16 + 5 unequal charges on the sphere S³ with the Riesz repulsion 1/r²

21 classical particles lie on the unit sphere in ℝ⁴: 16 of kind A with charge q = 1 and 5 of kind B with charge q = 10. A pair at chord distance r has the energy qq′ times 1/r². Enclose the lowest total energy E₀.

Bounds are rounded outwards (lower ones down, upper ones up). Unless stated otherwise, gaps come from the printed bounds, and shares of the gap are rounded so that they add up.

With t = x·y = 1 − r²/2, two unit charges have f(t) = 1/(2 − 2t). The zonal polynomials of S³ are P₁ = t, P₂ = (4t² − 1)/3, P₃ = 2t³ − t, P₄ = (16t⁴ − 12t² + 1)/5, … By the addition theorem, Σ_ij z_i z_j P_k(t_ij) ≥ 0 for any weights z.

First take z = q. Then any h = Σ c_k P_k ≤ f with c₁, c₂, … ≥ 0 gives E₀ ≥ [4356c₀ − 516h(1)]/2, as Σq = 66 and Σq² = 516. That is the Delsarte–Yudin problem for M = 363/43 ≈ 8.442 equal particles. If their low multipoles vanished, a particle's partners would have Σ t^j = M⟨t^j⟩ − 1, with the uniform average ⟨t^j⟩, that is −1, 1.1105, −1, 0.0552, … The best h of degree m touches f at the nodes t of their Gauss or Radau rule, with weights w, and proves 258 Σ w f. The table uses the unrounded t and w.
m | t (w) | f(t) | lower bound
1 | −0.134 (7.44) | 0.4408 | 846
2 | −1 (1.11), 0.017 (6.33) | 0.2500, 0.5087 | 902.7
3 | −0.907 (1.34), 0.035 (6.1) | 0.2622, 0.5183 | 906.6

A single h touches f at the same t for all pairs, whatever their charges. Instead give pairs of the kinds a and b their own h_ab = c_ab + Σ G_k[a, b] P_k ≤ f. If the matrices G_k are positive semidefinite, each multipole term T_k = ½ Σ_ij q_i q_j G_k[a_i, a_j] P_k(t_ij) is nonnegative, and E is a constant plus Σ_pairs qq′(f − h_ab) + Σ T_k. A certificate of degree 4, checked in interval arithmetic, is
h_AA = 0.70427 + 1.0066 P₁ + 0.9819 P₂ + 0.7581 P₃ + 0.3285 P₄
h_AB = 0.63916 + 0.7007 P₁ + 0.4504 P₂ + 0.1618 P₃ + 0.0047 P₄
h_BB = 0.56562 + 0.4878 P₁ + 0.2066 P₂ + 0.0346 P₃ + 0.0001 P₄
The G_k pass an exact positivity test, with determinants 3.9×10⁻⁵, 3.8×10⁻⁷, 5.1×10⁻⁵, 1.1×10⁻⁵. The constant is qq′c_ab for each pair, less ½q² Σ_k G_k[a, a] for each particle:
E₀ ≥ 120 × 0.70427 + 800 × 0.63916 + 1000 × 0.56562 − 8 × 3.0751 − 250 × 0.7291 = 954.5846.

Semidefinite programs give the best certificates. The middle columns are the dual optimum's nearest shell with at least 0.05 partners, as t (partners), and are uncertified.
degree | A around A | A around B | B around B | lower bound | seconds
1 | 0.081 (15) | −0.059 (16) | −0.219 (4) | 853 | 0.07
2 | 0.358 (13.77) | 0.142 (12.25) | −0.147 (3.83) | 920.2 | 0.1
4 | 0.642 (5.58) | 0.259 (11.46) | −0.168 (3.65) | 954.6 | 0.2
5 | 0.668 (4.34) | 0.302 (10.69) | −0.166 (3.5) | 960.31 | 0.2
6 | 0.684 (3.58) | 0.321 (10.4) | −0.172 (3.42) | 962.32 | 0.3
10 | 0.674 (3.66) | 0.326 (10.3) | −0.175 (3.43) | 962.36 | 0.5
18 | 0.674 (3.66) | 0.326 (10.3) | −0.175 (3.43) | 962.36 | 0.8

The best of 800 numerical descents has its nearest pairs in these ranges (up to four in a row).
pairs | t (partners) | energy of all such pairs
A around A | 0.71 to 0.64 (3.38), 0.3 (0.38), 0.08 to 0.02 (4.13), −0.23 to −0.38 (3.38) | 81.3718
A around B | 0.39 to 0.32 (9.8), −0.2 (0.6), −0.28 to −0.31 (2.4), −0.8 to −0.9 (3) | 478.8582
B around B | −0.12 (1.2), −0.23 (1.2), −0.31 to −0.35 (1.6) | 404.7703
So 962.36 ≤ E₀ ≤ 965.01. Relative to the correlation energy (the 955.0 saved over random positions), the gap is 6.1% with a single h of degree 3, and with matrices 12% at degree 1, 4.7% at 2, 1.1% at 4, 0.49% at 5, 0.28% at 6, 0.28% at 10 and 0.28% at 18.

From unrounded values, the last gap comes from T₄ (20%), T₆ (18%), f − h on AB pairs (15%), T₃ (11%) and other terms, each no larger (36% in all). In the degree-18 certificate, the top eigenvectors of G₁, G₂, …, times the charges, weight a B 6.55, 4.21, 1.87, −0.18, −1.58, −1.81, 0.15 times as much as an A, against the charge ratio 10.